Is Seidl's plan optimal for three electrons with a softened Coulomb repulsion?

On a continuous line, the unit cells from x = 0 to 7 have constant densities ρ = A 0.2, B 0.35, C 0.7, D 0.55, E 0.2, F 0.3, G 0.7. Pairs at distance d repel with w = 1/√(d² + 6.25). V is the least mean repulsion of any plan, a joint distribution of the 3 positions with density ρ.

Bounds on V are rounded outwards (lower ones down, upper ones up), and percentages come from the printed numbers. Numbers after “at least” are rounded down, and those after “within” up, as is the constant κ.

With ∫xρ = 11.4 and ∫x²ρ = 54.90, the mean d² of a pair is at most (54.90 − 129.96/3) ≈ 11.6, which would need a fixed centre of mass. As w is falling and convex in d², V ≥ 0.710.

The running totals of ρ are 0.2, 0.55, 1.25, 1.8, 2, 2.3, 3. Seidl's plan puts particles where they reach t, t + 1 and t + 2, for t uniform in (0, 1), moving linearly through
t | positions | repulsion, at the unrounded positions
0 | 0, 2.64, 5 | 0.745
0.2 | 1, 2.93, 5.67 | 0.775
0.25 | 1.14, 3, 5.83 | 0.774
0.3 | 1.29, 3.09, 6 | 0.772
0.55 | 2, 3.55, 6.36 | 0.805
0.8 | 2.36, 4, 6.71 | 0.804
1 | 2.64, 5, 7 | 0.802
Integrating over t gives V ≤ 0.7881713. The plan would be optimal if w were convex in d, but w is concave below d ≈ 1.77. The tangent at d = 3.19 stays under w down to 0, and using it on that stretch makes w convex and gives V ≥ 0.7755417. The two differ because neighbours come within 1.55.

A plan on cell centres becomes a continuous one, with the same distances, when all particles slide together across their cells. This one gives V ≤ 0.7932:
probability | cells | d | repulsion, rounded
0.2 | ADF | 3, 5, 2 | 0.2561 + 0.1789 + 0.3123 = 0.7473
0.35 | BDG | 2, 5, 3 | 0.3123 + 0.1789 + 0.2561 = 0.7473
0.1 | CCF | 0, 3, 3 | 0.4000 + 0.2561 + 0.2561 = 0.9122
0.15 | CCG | 0, 4, 4 | 0.4000 + 0.2120 + 0.2120 = 0.8240
0.2 | CEG | 2, 4, 2 | 0.3123 + 0.2120 + 0.3123 = 0.8366

For a lower bound, take any plan and round each coordinate up or down at random, independently and without bias, to a mesh of spacing h. That adds a variance of h²/6 on average, so if w″ ≤ κ the repulsion rises by at most κh²/6 for each pair, or κh²/2 in all. Here w″ peaks at d² = 9.375, and κ = 0.013 suffices. Whatever the plan, each cell's weight goes equally to its ends, giving node occupations m. So for any potential u on the nodes, the rounded plan costs at least the mesh bound, Σmu + min(repulsion − Σu), minimized over all their configurations. For h = 1, with an optimal u rounded:
x = 0, 1, 2, 3, 4, 5, 6, 7: m = 0.1, 0.275, 0.525, 0.625, 0.375, 0.25, 0.5, 0.35; u = 0, 0.0813, 0.1735, 0.2462, 0.2434, 0.2375, 0.1562, 0.0668
Rounded down, Σmu is 0.51945 and the minimum is 0.26354, with particles at 3, 3 and 6.

Finer meshes, with upper bounds from sliding plans across cells of side h (the best of which stands for V in gap/V), give
h | nodes | mesh bound | κh²/2, rounded up | V ≥ | V ≤ | gap/V | time
1 | 8 | 0.7829 | 0.0065 | 0.7764 | 0.7932 | 2.1% | 0.01 s
1/2 | 15 | 0.7853 | 0.0017 | 0.7836 | 0.7878 | 0.53% | 0.01 s
1/4 | 29 | 0.78556 | 0.00041 | 0.78515 | 0.78638 | 0.16% | 0.02 s
1/8 | 57 | 0.785810 | 0.000102 | 0.785708 | 0.785975 | 0.034% | 0.05 s
1/16 | 113 | 0.785851 | 0.000026 | 0.785825 | 0.785889 | 0.0081% | 0.2 s
1/32 | 225 | 0.7858605 | 0.0000064 | 0.7858541 | 0.7858691 | 0.0019% | 1 s

In the finest mesh plan, particles can coincide, and the centre of mass has variance 0.27, against 0.38 in Seidl's. A particle's mean distance to its nearest neighbour, by its cell, is (uncertified)
cell | A | B | C | D | E | F | G
Seidl's plan | 2.29 | 1.73 | 1.92 | 1.65 | 1.96 | 2.64 | 2.68
mesh plan | 2.57 | 2.13 | 1.13 | 2.10 | 1.94 | 2.24 | 2.85

The best of these bounds are 0.7858541 ≤ V ≤ 0.7858691, so Seidl's plan is too high by at least 0.29%. Changing the range in w = 1/√(d² + s), and taking the better of the mesh h = 1/16 and the bounds from Seidl's plan:
s | V ≥ | V ≤ | Seidl's plan | which is
1 | 1.0475 | 1.0476 | 1.0476 | optimal, as the tangent at d = 1.28 leaves w unchanged at all its distances
2.25 | 0.95830 | 0.95842 | 0.95842 | within 0.013%, but not proved optimal
16 | 0.59448 | 0.59451 | 0.59991 | too high by at least 0.90%
56.25 | 0.36672 | 0.36674 | 0.36904 | too high by at least 0.62%